Casimir inequalities for a spin-½ Heisenberg strip with two sites, one triangle and five squares per cell

Each cell n ∈ ℤ has spins aₙ and bₙ of length ½ (ħ = 1), and

H = Σₙ [4 (aₙ·aₙ₊₁ + aₙ·bₙ₊₁ + bₙ·aₙ₊₂) + 3 (aₙ·aₙ₊₂ + bₙ·bₙ₊₁)].

Bound the ground-state energy per cell, e, in exact rationals by adding angular momenta.

Bounds and percentage ranges are rounded outwards (lower ends down, upper ends up), but a fraction's decimal after ≈ is rounded to the nearest. The gap and percentages come from the printed bounds.

Averaged over n, let x = ⟨aₙ·aₙ₊₁⟩, y = ⟨aₙ·bₙ₊₁ + bₙ·aₙ₊₂⟩/2, z = ⟨aₙ·aₙ₊₂⟩ and u = ⟨bₙ·bₙ₊₁⟩, so that e = 4x + 8y + 3z + 3u. A block here is two groups of spins, with one coupling inside each and one between them. The pairs in a group of total length A add up to [A(A + 1) − Σs(s + 1)]/2, and groups of lengths A ≥ B have a scalar product in [−B(A + 1), AB]. A block's lowest level, averaged over its images under the lattice's symmetries, is a linear inequality on the means, and a linear program combines these.

Single bonds give x ≥ −3/4, y ≥ −3/4, z ≥ −3/4 and u ≥ −3/4, so e ≥ −3 − 6 − 9/4 − 9/4 = −27/2 = −13.5.

Blocks of three spins:
- (a₁ + a₂ + a₃)² ≥ 3/4 (spin ½ or more) puts its three pairs' sum at or above (3/4 − 3×3/4)/2, so 2x + z ≥ −3/4 (the last optimum had −9/4).
- b₂·(a₁ + a₄) ≥ −½×(1 + 1), so y ≥ −1/2 (was −3/4).
- a₃·(a₁ + a₅) ≥ −½×(1 + 1), so z ≥ −1/2 (was −3/4).
- b₂·(b₁ + b₃) ≥ −½×(1 + 1), so u ≥ −1/2 (was −3/4).
Then e = 2(2x + z) + 8y + z + 3u ≥ −3/2 − 4 − 1/2 − 3/2 = −15/2 = −7.5. An optimal point is x = −1/8, y = −1/2, z = −1/2, u = −1/2.

Blocks of four spins:
- a₃·(a₁ + b₁ + b₄) ≥ −½×(3/2 + 1), so 2y + z ≥ −5/4 (was −3/2).
- b₂·(a₁ + b₁ + a₄) ≥ −½×(3/2 + 1), so 2y + u ≥ −5/4 (was −3/2).
Then e = 2(2x + z) + (2y + z) + 3(2y + u) ≥ −3/2 − 5/4 − 15/4 = −13/2 = −6.5. An optimal point is x = −1/6, y = −5/12, z = −5/12, u = −5/12. Such blocks of five or six gain nothing in x, y, z and u alone.

Bring in the uncoupled p = ⟨aₙ·bₙ + bₙ·aₙ₊₁⟩/2, which must cancel in the end:
- With a₂ + b₂ + a₃ of length ½ or 3/2, (a₁ + a₄)·(a₂ + b₂ + a₃) + a₂·b₂ + a₂·a₃ + b₂·a₃ is at least −1 − 3/4 = −7/4 or −5/2 + 3/4 = −7/4, so 3x + 2y + 2z + 2p ≥ −7/4.
- With b₁ + b₂ of length 0 or 1, −2 a₂·(b₁ + b₂) + b₁·b₂ is at least 0 − 3/4 = −3/4 or −1 + 1/4 = −3/4, so u − 4p ≥ −3/4.
Then e = (4/3)(3x + 2y + 2z + 2p) + (1/3)(2y + z) + (7/3)(2y + u) + (2/3)(u − 4p) ≥ −7/3 − 5/12 − 35/12 − 1/2 = −37/6 ≈ −6.1667. An optimal point is x = −1/6, y = −1/2, z = −1/4, u = −1/4, p = 1/8.

Bring in the uncoupled q = ⟨aₙ·bₙ₊₂ + bₙ·aₙ₊₃⟩/2, r = ⟨bₙ·bₙ₊₃⟩ and t = ⟨aₙ·bₙ₊₃ + bₙ·aₙ₊₄⟩/2, which must cancel in the end:
- With a₂ + a₃ of length 0 or 1, (a₂ + a₃)·(a₁ + b₁ + b₃ + a₄) + 3 a₂·a₃ is at least 0 − 9/4 = −9/4 or −3 + 3/4 = −9/4, so 5x + 2y + 2z + 2p ≥ −9/4.
- With a₁ + b₁ + a₂ + b₄ of length 0, 1 or 2, 4 a₃·(a₁ + b₁ + a₂ + b₄) + a₁·b₁ + a₁·a₂ + a₁·b₄ + b₁·a₂ + b₁·b₄ + a₂·b₄ is at least 0 − 3/2 = −3/2, −4 − 1/2 = −9/2 or −6 + 3/2 = −9/2, so 5x + 8y + 4z + 2p + q + r + t ≥ −9/2.
- b₂·(a₁ + b₁ + b₃ + a₄) ≥ −½×(2 + 1), so y + u ≥ −3/4.
- With b₃ + b₄ of length 0 or 1, −2 a₁·(b₃ + b₄) + b₃·b₄ is at least 0 − 3/4 = −3/4 or −1 + 1/4 = −3/4, so u − 2q − 2t ≥ −3/4.
- b₁·b₄ ≤ ½×½, so r ≤ 1/4.
Then e = (1/32)(3x + 2y + 2z + 2p) + (3/32)(5x + 2y + 2z + 2p) + (11/16)(5x + 8y + 4z + 2p + q + r + t) + (9/4)(y + u) + (13/32)(u − 4p) + (11/32)(u − 2q − 2t) − (11/16)r ≥ −7/128 − 27/128 − 99/32 − 27/16 − 39/128 − 33/128 − 11/64 = −185/32 ≈ −5.7813. An optimal point is x = −1/4, y = −3/8, z = −7/32, u = −3/8, p = 3/32, q = 11/64, r = 1/4, t = 1/64.

All two-group blocks of up to six among nine consecutive spins (ordered a₁, b₁, a₂, …), with 12 unknowns, give e ≥ −5.5067 from 10 inequalities, a separate certificate that is not printed. The uncoupled p, q, r and t were picked with hindsight, by trying subsets of the means in this program's certificate.

From above, take products of blocks in which two groups at full length are coupled to their least total spin. The projection theorem gives the moments, and a bond between blocks has their product. Periods of 1, 2, 3 and 4 cells were searched.
- Single spins, repeated every three cells: point a₁, b₁, a₂ up and b₂, a₃, b₃ down. Then x = (1/4 − 2×1/4)/3 = −1/12, y = −1/4, z = (−2×1/4 + 1/4)/3 = −1/12 and u = (−2×1/4 + 1/4)/3 = −1/12, so e ≤ −17/6 ≈ −2.8333.
- Pairs, repeated every three cells: couple b₁ with a₃ to a singlet, so that ⟨b₁·a₃⟩ = −3/4; point a₁, b₃ up and a₂, b₂ down. Then x = (−1/4 + 2×0)/3 = −1/12, y = (−4×1/4 + 0 − 3/4)/6 = −7/24, z = (2×0 − 1/4)/3 = −1/12 and u = (2×0 − 1/4)/3 = −1/12, so e ≤ −19/6 ≈ −3.1667.
- Up to four spins, repeated every two cells: couple a₁ + b₃ (spin 1) with a₂ + b₂ (spin 1) to a singlet, so that, for example, ⟨a₁·a₂⟩ = −1/2. Then x = (−1/2 + 0)/2 = −1/4, y = (−2×1/2 + 2×0)/4 = −1/4, z = 0 and u = (0 − 1/2)/2 = −1/4, so e ≤ −15/4 = −3.75.

Numerically, weighted clusters of 13 spins certify e ≥ −5.036 (2 s for the best cluster tried), and a matrix-product state of bond dimension 32 certifies e ≤ −4.698 (1 s). The gap between the rational bounds −5.5067 (from all two-group blocks) and −15/4 is 1.757, about 37% of |e| ≈ 4.698. By the numerical bounds, the rational lower bound's own error is 26 to 47% of that gap.

The matrix-product state has x = −0.1749, y = −0.3807, z = −0.1245, u = −0.1933, p = 0.1150, q = 0.1125, r = 0.1755 and t = 0.0643 (uncertified). Its excess over −185/32, which includes its own error, is the sum of each inequality's slack times its multiplier:

inequality | slack | multiplier | product
3x + 2y + 2z + 2p ≥ −7/4 | 0.4449 | 1/32 | 0.0139
5x + 2y + 2z + 2p ≥ −9/4 | 0.5951 | 3/32 | 0.0558
5x + 8y + 4z + 2p + q + r + t ≥ −9/2 | 0.6642 | 11/16 | 0.4566
y + u ≥ −3/4 | 0.1760 | 9/4 | 0.3960
u − 4p ≥ −3/4 | 0.0967 | 13/32 | 0.0393
u − 2q − 2t ≥ −3/4 | 0.2031 | 11/32 | 0.0698
r ≤ 1/4 | 0.0745 | 11/16 | 0.0512

These products, from the rounded means, add up to 1.0826.

With coupling J on the z and u bonds, e = 4x + 8y + Jz + Ju. Keep to coupled pairs. Other blocks then matter too:
- a₃·(b₁ + a₂ + b₄) ≥ −½×(3/2 + 1), so x + 2y ≥ −5/4.
- a₃·(a₁ + b₁ + b₄ + a₅) ≥ −½×(2 + 1), so y + z ≥ −3/4.

J | optimal x, y, z, u | e ≥
0 to 5 | −1/4, −1/2, −1/4, −1/4 | −5 − (1/2)J
5 to 16 | −1/8, −1/4, −1/2, −1/2 | −5/2 − J